Delsarte–Yudin bounds for 41 axes on ℝP² with the flat-topped repulsion exp(−(r/0.8)⁴)

N = 41 undirected axes in ℝ³ act as classical particles. Two at an angle θ have the distance r = sin θ. The energy E sums exp(−(r/0.8)⁴) over all 820 pairs, and E₀ is its minimum. Particles may coincide.

Bounds are rounded outwards (lower ones down, upper ones up). Gaps and the slack on the trial come from the printed bounds.

Write exp(−(r/0.8)⁴) as f(t), with t = cos²θ. The zonal polynomials of ℝP² are P₁ = (3t − 1)/2, P₂ = (35t² − 30t + 3)/8, P₃ = (231t³ − 315t² + 105t − 5)/16, P₄ = (6435t⁴ − 12012t³ + 6930t² − 1260t + 35)/128, P₅ = (46189t⁵ − 109395t⁴ + 90090t³ − 30030t² + 3465t − 63)/256, … By the addition theorem, each structure factor S_k = 1 + (2/41) Σ_pairs P_k(t) is a sum of squares. For h = Σ c_k P_k,
E = 840.5 c₀ − 20.5 h(1) + Σ_pairs (f − h) + 20.5 Σ_(k≥1) c_k S_k,
so E₀ ≥ 840.5 c₀ − 20.5 h(1) if h ≤ f and c₁, c₂, … ≥ 0. Numerically f = 0.385 + 0.682 P₁ + 0.0504 P₂ − 0.101 P₃ − 0.0227 P₄ + 0.00480 P₅ + 0.00193 P₆ + … The negative P₃ term rules out h = f.

Linear programs find h, and interval arithmetic proves h ≤ f. The dual optimum (uncertified) gives a particle w partners at each contact point t, and its first negative S_k shows the least degree worth trying next.
degree | t (w) with w ≥ 0.01 | f(t) | lower bound | next S_k ≤ −0.002 (k ≤ 30) | seconds
1 | 0.283 (38.1), 1 (1.9) | 0.285, 1 | 261.26 | S₂ = −9.9 | 0.02
2 | 0.2 (34.2), 1 (5.8) | 0.21, 1 | 266.398 | – | 0.02

The best of 300 descents puts the particles on 6 sites, to within r = 0.02: 5 sites holding 7 and 1 site holding 6. Pairs of sites lie at t = 0.187 (×5), 0.205 (×5), 0.208 (×5). Its S_k start 0.0079, 0.060, 18, 0.032, 5.5, 14. Its verified energy gives 266.398 ≤ E₀ ≤ 266.612. Random positions average 315.43, so the correlation energy (the amount that the upper bound saves) is 48.82. Relative to the correlation energy, the gap is 11% at degree 1 and 0.44% at 2.

A short certificate is exactly
h = 0.34133 + 0.6103 P₁ + 0.0483 P₂,
with h ≤ f proved on 10 subintervals. It has h(1) = 0.99993 against f(1) = 1, so E₀ ≥ 266.389. Its slack on the trial is 0.223. From unrounded values, the S_k supply 71.2% of that, including S₁ (44.6%) and S₂ (26.6%). The table shares out the rest, assigning the trial's pairs to the nearest local minimum of f − h.
t | P₁, P₂ | f | h | pairs | share of slack
0.2 | −0.2, −0.2 | 0.20961 | 0.20961 | 700 | 25.0%
1 | 1, 1 | 1.00000 | 0.99993 | 120 | 3.8%

The same h gives E₀ ≥ 0.170665N² − 0.499965N for every N.
N | lower | trial's sites × occupancy | upper
39 | 240.082 | 3×7 + 3×6 | 240.475
40 | 253.065 | 4×7 + 2×6 | 253.417
41 | 266.389 | 5×7 + 1×6 | 266.612
42 | 280.05453 | 6×7 | 280.06437
43 | 294.061 | 1×8 + 5×7 | 294.292

Must particles come close? If all pairs have r ≥ r₀, h ≤ f is only needed there, and degree 30 gives E ≥ 266.508 for r₀ = 0.02 and E ≥ 267.377 for r₀ = 0.05. The last exceeds the upper bound, so every ground state has a pair with r < 0.05.